Magnetization steps of spins 1/2 on a polyhedron of 6 triangles, 3 quadrilaterals and 1 hexagon

All 10 sites have spin s = 1/2. H = Σ J Sᵢ·Sⱼ over 18 bonds:
J = 1 on the path 1–2–…–10, 1–6, 1–7, 2–4, 2–6, 3–10, 4–10, 5–8, 7–9, 8–10
Bound the lowest energy E(S) of each total spin. With M the total Sᶻ, which M are provably the ground state's in H − hM?

Bounds on E(S) are rounded outwards (lower ones down, upper ones up), and the largest ε is rounded up. Gaps, steps and percentages come from the printed numbers.

The polarized state has E(5) = 18×0.25 = 4.5. A magnon Σ uᵢS⁻ᵢ lowers this by ε if εuᵢ = Σⱼ J sⱼ(uᵢ − uⱼ). Here Σⱼ J sⱼ is 1.5 on {1,3,5,9} and 2 on {2,4,6,7,8,10}, which leads to ε(ε − 5/2)³(ε² − 3ε + 7/4)²(ε² − (9/2)ε + 4) = 0. The largest ε is the top root of ε² − (9/2)ε + 4, just under 3.2808. Magnons are bosons whose hard cores and SᶻSᶻ repulsion (J > 0) only raise the energy, so E(5 − k) ≥ 4.5 − 3.2808k, and ε is the saturation field.

For S = 2, split H − 2M into solvable pieces, whose minima add up to a lower bound. S(A) sums the spins on the sites A, and a ⊗ b → c gives the sizes of two spins and of their sum. M′ is a piece's own M:
  (1/3) S₄·S₅ − (1/3)M′ is least at 1/2 ⊗ 1/2 → 0: (1/3)×(−3/4) − (1/3)×0 = −1/4; likewise S₅·S₆ and S₅·S₈
  (1/3) S₂·S(1,3) − (1/2)M′ is least at 1/2 ⊗ 1 → 1/2: (1/3)×(−1) − (1/2)×(1/2) = −7/12; likewise S₇·S(1,9) and S₁₀·S(3,9)
  (1/4) S(1,2,6)² − (5/12)M′ is least at spin 1/2: (1/4)×(3/4) − (5/12)×(1/2) = −1/48; likewise S(1,6,7)², S(2,3,4)², S(3,4,10)², S(7,8,9)² and S(8,9,10)²
  (1/6) S(1,6)·S(2,7) − (1/6)M′ is least at 1 ⊗ 1 → 0: (1/6)×(−2) − (1/6)×0 = −1/3; likewise S(2,10)·S(3,4) and S(7,10)·S(8,9)
  (1/3) S(2,5)·S(4,6) − (1/3)M′ is least at 1 ⊗ 1 → 0: (1/3)×(−2) − (1/3)×0 = −2/3; likewise S(4,8)·S(5,10) and S(5,7)·S(6,8)
Bonds in several pieces get their full J: 1/2 + 1/3 + 1/6 = 1 on 1–2, 2–4; 2×1/2 = 1 on 1–6; 3×1/3 = 1 on 4–5 (and bonds equivalent by symmetry). The pieces' fields total 2×1/2 + 2×5/12 + 1/6 = 2 on 1, 3, 9; 1/2 + 2×5/12 + 1/3 + 2×1/6 = 2 on 2, 7, 10; 2×5/12 + 3×1/3 + 1/6 = 2 on 4, 6, 8; 6×1/3 = 2 on 5. Subtract the squares' s(s+1) terms, 27/8. The sum is −3×1/4 − 3×7/12 − 6×1/48 − 3×1/3 − 3×2/3 − 27/8 = −9, so at M = S, E(S) ≥ −9 + 2S.

A moment bound minimizes ⟨H⟩ requiring only ⟨O†O⟩ ≥ 0 for spin polynomials O of a given degree (at degree 3, scalars and vectors on connected sites), and that S² acts as S(S+1) in the moments used. From degree 2 it also uses two facts about a sector's lowest state: ⟨[H, Sᵢ·Sⱼ×Sₖ]⟩ = 0, and ⟨[O, [H, O]]⟩ ≥ 0 for O = Σ c Sᵢ·Sⱼ. At S = 2 the sizes are 12 (<0.1 s), 132 (<0.1 s) and 537 (0.3 s) moments. Certified bounds on E(S), with the pieces retuned for each S:
S | multiplets | magnons ≥ | pieces ≥ | degree 1 ≥ | degree 2 ≥ | degree 3 ≥ | trial ≤
4 | 9 | 1.219 | 1.125 | −4.083 | 1.219 | 1.219 | 1.220
3 | 35 | −2.062 | −2.250 | −6.489 | −1.577 | −1.544 | −1.543
2 | 75 | −5.343 | −5.000 | −8.207 | −3.613 | −3.558 | −3.540
1 | 90 | −8.624 | −5.750 | −8.972 | −4.888 | −4.861 | −4.855
0 | 42 | −11.904 | −5.750 | −8.188 | −4.838 | −4.746 | −4.743

Relative to the spectrum's width, about 4.5 + 4.855 = 9.355, the worst gaps to the trial energies are 77% for magnons (at S = 0), 16% for pieces (at S = 2), 57% for degree 1 (at S = 4), 1.0% for degree 2 (at S = 0) and 0.19% for degree 3 (at S = 2).

M = S is lowest wherever its trial energy − hS is below the lower bound − hS′ of every other spin S′. That proves these steps below saturation:
  M = 1 between h = 0 and −3.558 + 4.855 = 1.297
  M = 2 between h = −3.54 + 4.861 = 1.321 and −1.544 + 3.54 = 1.996
  M = 3 between h = −1.543 + 3.558 = 2.015 and 1.219 + 1.543 = 2.762
  M = 4 between h = 1.22 + 1.544 = 2.764 and 4.5 − 1.22 = 3.28
The widest of these, at 1/5 of the full M, spans 40% of the saturation field. With the upper and lower bounds swapped, the same test shows that S = 0 is never lowest at any h ≥ 0.